Temple's bound for H₆⁵⁺ as a piece of the triangular lattice

Nuclei 1–6, each of charge 1, are fixed in the xy plane at (0,0), (0,2), (1,1), (3,1), (5,1) and (7,1), with x in units of 0.6 and y in units of 0.6√3. An electron in ℝ³, at distances r₁, …, r₆ from them, has H = −½Δ − 1/r₁ − … − 1/r₆ in atomic units. We enclose its ground energy E from a trial function's mean ⟨H⟩ and variance σ².

Bounds are rounded outwards (lower ones down, upper ones up), and gaps come from the printed numbers. Each basis's ⟨H⟩ and Eckart's numerator are rounded up, and ρ and Eckart's denominator down.

The point group C₂v makes the sites within {1,2} equivalent. The distances, which the sums use unrounded, are
site | to 1 | to 2 | to 3 | to 4 | to 5 | to 6 | others' charge/distance, summed | ⟨H⟩ in its 1s orbital
1 | 0 | 2.08 | 1.2 | 2.08 | 3.17 | 4.33 | 2.34 | −2.63
3 | 1.2 | 1.2 | 0 | 1.2 | 2.4 | 3.6 | 3.19 | −3.18
4 | 2.08 | 2.08 | 1.2 | 0 | 1.2 | 2.4 | 3.05 | −3.15
5 | 3.17 | 3.17 | 2.4 | 1.2 | 0 | 1.2 | 2.71 | −2.86
6 | 4.33 | 4.33 | 3.6 | 2.4 | 1.2 | 0 | 1.99 | −2.31

The ground state has no node, so the group leaves it unchanged, and all trial functions below are invariant too. If ρ is at most the next level of that symmetry, then ⟨(H−E)(H−ρ)⟩ ≥ 0, so E ≥ ⟨H⟩ − σ²/(ρ − ⟨H⟩) once ⟨H⟩ < ρ. Birman–Schwinger with N Sturmian shells on each of the 6 sites and a bounded tail certifies these floors under the first three such levels:
N | lowest | second | third | time
2 | −4.31 | −4.05 | −3.70 | 20 ms
4 | −3.68 | −3.15 | −2.60 | 20 ms
6 | −3.61 | −3.04 | −2.41 | 50 ms
8 | −3.60 | −3.02 | −2.37 | 0.1 s
12 | −3.59 | −3.01 | −2.36 | 1.7 s
13 | −3.585 | −3.002 | −2.355 | 2.9 s
So take ρ = −3.01.

As a first trial function u, add up
−e^(−0.25rᵢ²) + 3e^(−2rᵢ²) for i = 1,2;
5e^(−0.25r₃²) + 10e^(−2r₃²);
e^(−0.25r₄²) + 8e^(−2r₄²);
4e^(−2r₅²);
e^(−2r₆²).
With T = −½Δ and V = T − H, normalized u has ⟨T⟩ = 0.894, ⟨V⟩ = 4.398, ‖Tu‖² = 2.515, 2⟨Tu,Vu⟩ = 11.041 and ⟨V²⟩ = 21.795. So ⟨H⟩ is in [−3.505, −3.504] and σ² = ‖Hu‖² − ⟨H⟩² ≈ 2.515 − 11.041 + 21.795 − 12.282, from unrounded integrals, is at most 0.987, which gives E ≥ −3.505 − 0.987/0.494 ≥ −5.51.

Now give each site Gaussians with exponents 0.05×2.5ʲ, j = 0–31 for s, 1–10 for p, 1–6 for d and 2–4 for f, and keep their combinations of that symmetry; the interval integrals take 13 s. Temple uses the Ritz vector, and Lehmann's bound is Temple's maximized over the basis, which grows in j or in angular momentum, whichever gives the smaller σ². The split is the percentage of σ² within 0.08 of a site, from 0.08 to 0.8, and beyond 0.8 (uncertified).
basis | size | ⟨H⟩ | σ² ≤ | split | Temple | Lehmann | its gap/(−E)
s, j≤3 | 20 | −3.517 | 0.951 | 37/53/10 | −5.40 | −5.28 | 49%
s, j≤6 | 35 | −3.578 | 0.435 | 83/16/1 | −4.35 | −4.29 | 20%
s, j≤10 | 55 | −3.579 | 0.0986 | 77/19/4 | −3.76 | −3.75 | 4.8%
s, j≤15 | 80 | −3.5799 | 0.0313 | 29/58/13 | −3.635 | −3.630 | 1.4%
sp, j≤15 | 140 | −3.5823 | 0.0122 | 68/24/8 | −3.604 | −3.603 | 0.58%
sp, j≤20 | 165 | −3.58232 | 0.00488 | 21/60/19 | −3.5909 | −3.5900 | 0.21%
spd, j≤20 | 231 | −3.58262 | 0.000897 | 91/7/2 | −3.5842 | −3.5842 | 0.044%
spd, j≤25 | 256 | −3.582625 | 0.000170 | 50/39/11 | −3.58293 | −3.58290 | 0.0077%
spd, j≤31 | 286 | −3.582625 | 9.27×10⁻⁵ | 9/71/20 | −3.58279 | −3.58277 | 0.0040%
spdf, j≤31 | 322 | −3.5826270 | 6.03×10⁻⁵ | 12/69/19 | −3.582733 | −3.582722 | 0.0027%
In the last row Temple's bound is 6.03×10⁻⁵/0.573 ≈ 0.00011 under ⟨H⟩, and beats the Sturmian floor −3.585.

Raising the top exponent from 4.5×10⁶ to 4.4×10⁸ divides σ² by 5.3 and lifts Temple's bound by 0.0013, while the unrounded ⟨H⟩ moves by less than 10⁻⁹. A missing cusp costs variance in proportion to (charge × ψ)² at the site. The best ψ has |ψ| = 0.25 at {1,2}, |ψ| = 0.66 at {3}, |ψ| = 0.58 at {4}, |ψ| = 0.26 at {5} and |ψ| = 0.060 at {6}, which, counting every site, predicts shares of 13%, 45%, 35%, 7% and <1%; within 0.08 of the sites, the row spd, j≤20 has 13%, 45%, 34%, 7% and <1%.

Leaving out some of the 322 functions moves the two unrounded bounds as follows:
left out | ⟨H⟩ rises by | Lehmann falls by
j>10 | 6.1×10⁻⁶ | 0.13
exponents up to 0.125 | 2.2×10⁻⁶ | 2.1×10⁻⁵
p | 0.00013 | 0.0060
d | 0.00017 | 0.0046
f | 1.1×10⁻⁶ | 4.5×10⁻⁵
those on {1,2} | 0.0051 | 0.0097
those on {3} | 0.015 | 0.035
those on {4} | 0.011 | 0.044
those on {5} | 0.0023 | 0.0023
those on {6} | 0.00013 | 0.00050

The second level's floor from N = 2, −4.05, is under E itself and can't serve as ρ. With ρ = −3.15 from N = 4, Temple's last gap would be 0.00014 in place of 0.00011. Lehmann's method with two levels under ρ = −2.36 gives E ≥ −3.582672. Its floor for the second level of this symmetry, with the second Ritz value, puts that level in [−2.998757, −2.998688], which is [0.58387, 0.58399] above E. By Eckart's inequality, at most (⟨H⟩ − E)/(ρ − E) ≤ 4.5×10⁻⁵/0.572 ≤ 7.9×10⁻⁵ of the last Ritz vector's squared norm lies outside the true state. Altogether −3.582672 ≤ E ≤ −3.582627.